Replacing the long-range repulsion in 1-phenylhexatriene by a short-range lower bound

The molecule is C₁₂H₁₂, with the SMILES C=CC=CC=Cc1ccccc1. Its 12 carbons, numbered in that order, have one π orbital each, and the 12 bonds are 1–2–…–12 and 7–12. The Hamiltonian is H = −t Σ hᵢⱼ + U Σ nᵢ↑nᵢ↓ + Σ Vᵢⱼ(nᵢ − 1)(nⱼ − 1), where hᵢⱼ = Σσ (c†ᵢσ cⱼσ + h.c.) hops along a bond. Here t = 2.4 eV and U = 11.26 eV. The geometry is idealized as flat, with bonds of 1.4 Å, regular rings, radial bonds from the rings and 120° angles in the chains; 1–2–3–4, 2–3–4–5, 3–4–5–6, 4–5–6–7 and 5–6–7–12 are trans. The last sum has each pair of atoms once. At r Å apart, Vᵢⱼ is Ohno's form U/√(1 + (Ur/14.4)²) rounded to 0.01 eV, which at the shortest distances gives 7.59 eV at 1.40 Å, 5.25 eV at 2.425 Å and 4.68 eV at 2.80 Å.

E₀ is the lowest energy of this finite Pariser–Parr–Pople model with 12 π electrons. How much of the repulsion can a short-range model keep, while staying below it as an operator?

Bounds are rounded outwards (lower ones down, upper ones up), and the uniform repulsion W is rounded down. Errors come from the printed numbers.

Up to one-body terms the repulsion is ½Σᵢⱼ Vᵢⱼnᵢnⱼ, with Vᵢᵢ = U. Some of its rows are:
atom 1: 11.26, 7.59, 5.25, 3.67, 2.87, 2.31, 1.95, 1.92, 1.63, 1.46, 1.47, 1.67
atom 2: 7.59, 11.26, 7.59, 5.25, 3.67, 2.87, 2.31, 2.20, 1.82, 1.63, 1.67, 1.95
atom 3: 5.25, 7.59, 11.26, 7.59, 5.25, 3.67, 2.87, 2.77, 2.20, 1.92, 1.95, 2.31
atom 4: 3.67, 5.25, 7.59, 11.26, 7.59, 5.25, 3.67, 3.28, 2.51, 2.20, 2.31, 2.87
atom 5: 2.87, 3.67, 5.25, 7.59, 11.26, 7.59, 5.25, 4.68, 3.28, 2.77, 2.87, 3.67
atom 6: 2.31, 2.87, 3.67, 5.25, 7.59, 11.26, 7.59, 5.25, 3.67, 3.28, 3.67, 5.25

Put xᵢ = nᵢ − 1, so that Σxᵢ = 0; all eigenvalues below are on such neutral vectors. If V − W is positive semidefinite on them, dropping ½x·(V − W)x can only lower the energy. This is Onsager's argument, and it leaves the repulsion W and a one-body potential. The simpler model's ground state, tried in the full H, also gives an upper bound. A uniform on-site W can be as large as V's least eigenvalue, 1.787 eV, whose charge pattern is (0.003, 0.01, 0.01, −0.04, 0.16, −0.26, 0.55, −0.41, 0.34, −0.31, 0.32, −0.36). With W = 1.78 eV, the dropped term's mean in H's numerical ground state is spread over V's eigenvectors as follows.

eigenvalue v | ⟨x²⟩ along it | ½(v − 1.78)⟨x²⟩
1.787 | 0.8603 | 0.003
2.380 | 0.6743 | 0.202
2.524 | 0.5998 | 0.223
2.913 | 0.5199 | 0.295
3.146 | 0.5416 | 0.370
3.923 | 0.4960 | 0.531
5.659 | 0.2668 | 0.517
8.407 | 0.2077 | 0.688
9.050 | 0.2131 | 0.775
13.884 | 0.1136 | 0.688
24.710 | 0.0301 | 0.345

A small semidefinite program then chooses, for each of three ranges, a W that is positive semidefinite on neutral vectors and makes that mean nearly least, and V − W ⪰ 0 is checked exactly after rounding. The longest-ranged W is not shown. The table has each entry where some W isn't 0.

atom or pair | V | W on-site | W up to one bond
1 | 11.26 | 6.18 | 7.61
2 | 11.26 | 0.36 | 4.11
3 | 11.26 | 3.38 | 2.70
4 | 11.26 | 2.00 | 4.73
5 | 11.26 | 1.85 | 2.75
6 | 11.26 | 3.33 | 3.26
7 | 11.26 | 0.03 | 4.11
8 | 11.26 | 1.99 | 4.79
9 | 11.26 | 2.08 | 4.06
10 | 11.26 | 1.80 | 5.23
11 | 11.26 | 1.65 | 4.98
12 | 11.26 | 2.98 | 3.26
1–2 | 7.59 | 0 | 2.46
2–3 | 7.59 | 0 | 0.29
3–4 | 7.59 | 0 | 0.89
4–5 | 7.59 | 0 | 1.19
5–6 | 7.59 | 0 | 0.08
6–7 | 7.59 | 0 | 1.28
7–8 | 7.59 | 0 | 1.48
7–12 | 7.59 | 0 | 0.93
8–9 | 7.59 | 0 | 1.36
9–10 | 7.59 | 0 | 1.48
10–11 | 7.59 | 0 | 1.96
11–12 | 7.59 | 0 | 1.24

Each interacting model's energy is certified by Barta's inequality in Lieb's cone of spin-reflection-positive states, in about 16 s. The best determinant found, which breaks spin symmetry with |n↑ − n↓| up to 0.42, gives −24.775 eV, which is 1.809 eV above the last row's upper bound. Errors are measured from that bound, as shares of this correlation energy.

W | largest eigenvalue of V − W | dropped term's mean in H's state | Σ⟨nᵢ↑nᵢ↓⟩ in the simpler model | E₀ ≥ | E₀ ≤ | lower bound's error
none (Hartree) | 24.71 | 8.663 | 3.00 | −37.102 | −24.436 | 581%
uniform on-site | 22.93 | 4.637 | 2.67 | −32.060 | −25.466 | 303%
on-site | 22.43 | 3.675 | 2.53 | −30.918 | −25.686 | 240%
up to one bond | 17.98 | 1.824 | 2.43 | −28.637 | −26.277 | 113%
up to two bonds | 11.91 | 0.594 | 2.32 | −27.220 | −26.536 | 35%
all of V | 0.00 | 0.000 | 2.26 | −26.585 | −26.584 | –

Cutting V off in the fluctuations x, while keeping the one-body potential, isn't safe. Taking U alone or U and the bonds' Vᵢⱼ as W leaves least eigenvalues of −9.47 and −11.25 eV in V − W, and gives energies of about −15.061 and −35.316 eV, the first of which is above E₀.